Diffusion coefficient of a generalized exclusion process with up to 3 particles a site

Each site of an infinite chain holds 0 to 3 particles. Strings of adjacent sites change at these rates:
10 ⇌ 01: 2 both ways
11 ⇌ 02: 4 forward, 2 back
12 ⇌ 03: 3/4 forward, 3 back
20 ⇌ 11: 2 forward, 4 back
21 ⇌ 12: 4 both ways
22 ⇌ 13: 3/8 forward, 3 back
30 ⇌ 21: 3 forward, 3/4 back
31 ⇌ 22: 3 forward, 3/8 back
32 ⇌ 23: 4 both ways
In equilibrium the sites are independent, and 0, 1, 2, 3 have probabilities 2/9, 2/9, 4/9, 1/9. Particles are conserved, so there is no gap: if nothing else is conserved, hydrodynamics predicts that a wave of small wave number k relaxes at the rate Dk². Bound the Green–Kubo coefficient D.

Bounds are rounded outwards (lower ones down, upper ones up). Percentages come from the printed bounds, and the one after “at least” is rounded down.

The density is 13/9, and the particle number's variance per site is χ = 74/81. By the Varadhan–Spohn formula, Dχ is the infimum of ΣPc(d + δG)². The sum is over the forward moves, of probability P, rate c and particle displacement d, and δG is the change in any weighted count G of local patterns. G = 0 gives Dχ ≤ (4/81)(2) + (4/81)(4) + (8/81)(3/4) + (8/81)(2) + (8/81)(4) + (16/81)(3/8) + (2/81)(3) + (2/81)(3) + (4/81)(4) = 112/81, so D ≤ 56/37.

Upper bounds. Let N count a pattern, with * for any site. Scaling one count optimally removes b²/A, where b = ΣPc·d·δG and A = ΣPc·δG². For G = N(12) − N(21), the flux Pc splits by (d, δG) as (1, −1): 628/2187, (1, 0): 1412/2187, (1, 1): 824/2187, (1, 2): 160/2187. The distinct gains from a pattern of up to 2 sites that contains no 0, alone or less its mirror image:
G | b | A | D ≤
N(12) | 86/729 | 4378/6561 | 1.491
N(13) | −26/729 | 194/729 | 1.509
N(23) | 58/729 | 1682/6561 | 1.487
N(12) − N(21) | 172/729 | 2092/2187 | 1.450
N(13) − N(31) | −52/729 | 332/729 | 1.502
N(23) − N(32) | 116/729 | 1220/2187 | 1.464
Together, N(12) − N(21), N(23) − N(32) and N(13) − N(31) have A = [[2092,804,−812], [804,1220,−764], [−812,−764,996]]/2187 and b = (172/729, 116/729, −52/729). The weights −A⁻¹b = (−0.235, −0.293, −0.260) remove b·A⁻¹b, and give D ≤ 1.423.

Lower bounds. Take other reversible rates a, of either sign, on the same moves, such that forward minus backward rates in a window equal h(window less its last site) − h(window less its first). Then ΣPa·δG = 0 for every G, and Cauchy–Schwarz gives Dχ ≥ (ΣPad)²/Σ(Pa²/c).
With each rule padded to 2 sites, take a = 4 for 10→01, 20 for 11→02, 5 for 12→03, 10 for 20→11, 11 for 21→12, 2 for 22→13, 20 for 30→21, 16 for 31→22, 10 for 32→23. Then h = 4[1] + 10[2] + 20[3], where brackets test a pattern. So Dχ ≥ (448/81)²/(6146/243), and D ≥ 1.323.

Optimizing over all patterns, or all such rates, within a window:
sites | independent choices of a | D ≥ | D ≤ | seconds
2 | 3 | 1.324 | 1.423 | 0.01
3 | 3 | 1.324 | 1.414 | 0.08
4 | 24 | 1.400 | 1.4128 | 1
5 | 78 | 1.4028 | – | 2

So 1.4028 ≤ D ≤ 1.4128, a width of 0.71% of the upper bound. The uncorrelated estimate G = 0 is too high by at least 7.1%. With the same rates at other densities (a on 4 sites, G on 3):
density | bound from G = 0 | D ≥ | D ≤
237/1657 | 1.537 | 1.516 | 1.518
9/17 | 1.352 | 1.290 | 1.295
159/71 | 2.426 | 2.271 | 2.303
2853/1073 | 3.411 | 3.364 | 3.372